Weighted clusters for the transverse-field Ising ferromagnet on a modulated body-centred cubic lattice, J = (−1, −0.6), h = 4

Spins 1/2 with Pauli matrices X, Y, Z sit on an infinite body-centred cubic lattice with a periodic pattern of couplings. Its 3D cell has four sites (A1, A2, B1, B2), and B1(1,−1,0) is B1 shifted by (1,−1,0) cells. Each cell's 16 bonds form two symmetry classes:
class 1, J₁ = −1: A1–B1, A1–B1(1,−1,0), A1–B2, A1–B2(−1,−1,0), A2–B1(0,0,1), A2–B1(1,−1,1), A2–B2, A2–B2(−1,−1,0) (making separate nets)
class 2, J₂ = −0.6: A1–B1(1,0,0), A1–B1(0,−1,0), A1–B2(−1,0,0), A1–B2(0,−1,0), A2–B1(1,0,1), A2–B1(0,−1,1), A2–B2(−1,0,0), A2–B2(0,−1,0) (making separate nets)
H = Σ J ZᵢZⱼ − h Σ Xᵢ counts each bond once, with h = 4. Bound the ground-state energy per site, e.

Bounds are rounded outwards (lower ones down, upper ones up). Gaps and percentages come from the printed numbers.

Let z₁, z₂ be the means of ⟨ZZ⟩ over each class and x(A), x(B) those of ⟨X⟩ over each letter's sites. Then e = −2z₁ − 1.2 z₂ − 2x(A) − 2x(B). A site's X term anticommutes with its half of its bonds, of norm 3.2 at an A site and 3.2 at a B site. Their squares add, so e ≥ −(1/2)√(4² + 3.2²) − (1/2)√(4² + 3.2²) ≥ −5.1225.

Any state bounds e from above. These repeat a unit along the given cell vectors, perhaps with commuting or disjoint gates on top, so that interval arithmetic can evaluate them on the infinite lattice.
optimized unit | repeated by | e ≤
four unentangled spins | (1,0,0) (0,1,0) (0,0,1) | −4.45 + 10⁻⁶
four spins with 16 commuting gates exp(−iθSᶻSᶻ), one a bond, in local axes | (1,0,0) (0,1,0) (0,0,1) | −4.4689
one 16-site cluster | (2,0,0) (1,−2,0) (0,0,1) | −4.4596
one 16-site cluster joined by four 4-site gates | (2,0,0) (1,−2,0) (0,0,1) | −4.4662

For Anderson's cluster bound, spread one cell's total couplings, −8 for z₁, −4.8 for z₂, −8 for x(A) and −8 for x(B), over the matching terms in a cluster, to make an operator W. Averaged over its symmetry copies, ⟨W⟩ = 4e in the ground state, so e ≥ λ/4 for its lowest eigenvalue λ. The weights can be tuned, and other terms added with weights that cancel over equivalent places, since neither changes that average. These are six of 50 clusters tried with tuned weights, each the best trade-off of bound and simplicity in its size range, except IV, picked as a weaker contrast:
I, B1 with four of its eight neighbours: B1, A1(−1,1,0), A1(−1,0,0), A1(0,1,0), A1
II, B1 with five of its eight neighbours and one further site: B1, A1(−1,1,0), A1(−1,0,0), A1(0,1,0), A1, B2(−1,0,0), A2(−1,1,−1)
III, a square with five of its 20 neighbours: A1, B2, A2, B2(−1,0,0), B2(−1,−1,0), A1(0,1,0), A2(0,1,0), A1(−1,0,0), A2(−1,0,0)
IV, B1 with four of its eight neighbours and four further sites: B1, A1(−1,0,0), A1(0,1,0), A2(−1,0,−1), A2(0,1,−1), B1(1,0,0), B1(−1,0,0), B1(0,1,0), B1(0,−1,0)
V, A1 with its eight neighbours and two further sites: A1, B1, B2, B1(1,−1,0), B2(−1,−1,0), A2, A2(0,0,−1), B1(1,0,0), B1(0,−1,0), B2(−1,0,0), B2(0,−1,0)
VI, a square with eight of its 22 neighbours and one further site: A1, B1, A1(0,1,0), B2, B1(0,−1,0), B2(0,−1,0), A1(0,−1,0), B1(1,0,0), B2(−1,0,0), A2, A2(0,0,−1), B1(1,−1,0), B2(−1,−1,0)

The table has certified lower bounds on e, with the number of free weights in brackets. The gap is from a row's best bound to the best trial state's energy, relative to that energy's magnitude, 4.4689.
cluster | sites | bonds by class | equal weights | tuned weights | added pair terms | added three-site terms | gap | seconds
I | 5 | 2+2 | −4.6883 | −4.6691 (1) | −4.6640 (4) | −4.6639 (9) | 4.4% | 0.1
II | 7 | 5+4 | −4.6081 | −4.5798 (9) | −4.5794 (25) | −4.5793 (90) | 2.5% | 0.7
III | 9 | 8+6 | −4.5788 | −4.5368 (4) | −4.5358 (11) | −4.5355 (49) | 1.5% | 2
IV | 9 | 8+4 | −4.6382 | −4.5964 (1) | none free | none free | 2.9% | 0.6
V | 11 | 8+8 | −4.5922 | −4.5090 (4) | −4.5078 (11) | −4.5075 (39) | 0.86% | 3
VI | 13 | 12+12 | −4.5583 | −4.5000 (7) | −4.4969 (27) | not run | 0.63% | 10
On VI, tuned weights close 65% of the gap from −4.5583 and added pair terms 3.5%. The 7 sites of II beat the 9 of IV by 0.0171.

Number the sites of V from 1 to 11. Each row's terms share its weight evenly.
for | terms | equal weight | mean in a ground state of that W | tuned weight
z₁ | 1–2, 1–3, 1–4, 1–5 | −4 | 0.630 | −7.2
z₁ | 2–7, 3–6, 4–7, 5–6 | −4 | 0.518 | −0.8
z₂ | 1–8, 1–9, 1–10, 1–11 | −2.4 | 0.503 | −4.7
z₂ | 6–10, 6–11, 7–8, 7–9 | −2.4 | 0.417 | −0.1
x(A) | 1 | −8/3 | 0.568 | −7.6
x(A) | 6, 7 | −16/3 | 0.779 | −0.4
x(B) | 2, 3, 4, 5 | −4 | 0.668 | −5.1
x(B) | 8, 9, 10, 11 | −4 | 0.806 | −2.9
Equal weights let x(A) be 0.568 on site 1 but 0.779 on the equivalent site 6. Tuning gives these two terms the weights −7.6 and −0.20, and both means become 0.688 in a mixture of the tuned W's lowest states. With these rounded weights, interval Cholesky factorization proves W ≥ −18.0358, so e ≥ −4.5090.

The best lower bound is the table's entry for VI with added pair terms, whose certificate isn't printed. So −4.4969 ≤ e ≤ −4.4689, which is 0.0189 to 0.0469 below the unentangled state's −4.45. Quantum Monte Carlo on 1024 sites at temperature 1/10 gives an uncertified −4.4706 ± 0.0014.
uncertified mean | optimum of cluster VI | best trial state | difference × coefficient in e
z₁ | 0.5464 | 0.5940 | −0.0952
z₂ | 0.5341 | 0.5871 | −0.0636
x(A) | 0.6829 | 0.6441 | 0.0776
x(B) | 0.6987 | 0.6441 | 0.1092
The last column adds up to 0.0280, which is cluster VI's gap.

Retuning cluster V, without added terms, at other values of h gives these bounds, beside its uncertified means:
h | e ≥ | z₁ | z₂ | x(A) | x(B)
1 | −3.2783 | 0.98 | 0.98 | 0.16 | 0.16
2 | −3.5148 | 0.90 | 0.90 | 0.32 | 0.32
3 | −3.9165 | 0.77 | 0.76 | 0.49 | 0.49
5 | −5.3082 | 0.30 | 0.28 | 0.85 | 0.89
6 | −6.2214 | 0.19 | 0.17 | 0.92 | 0.96
8 | −8.1470 | 0.11 | 0.10 | 0.97 | 0.99
Used as a trial state at another h, the original ground state has energy e + (−0.5 x(A) − 0.5 x(B))(h − 4), which can't be below that row's bound. Since e ≤ −4.4689, h = 5 gives 0.5 x(A) + 0.5 x(B) ≤ (−5.3082 + 4.4689)/(−1) ≤ 0.840 and h = 3 gives 0.5 x(A) + 0.5 x(B) ≥ (−3.9165 + 4.4689)/1 ≥ 0.552.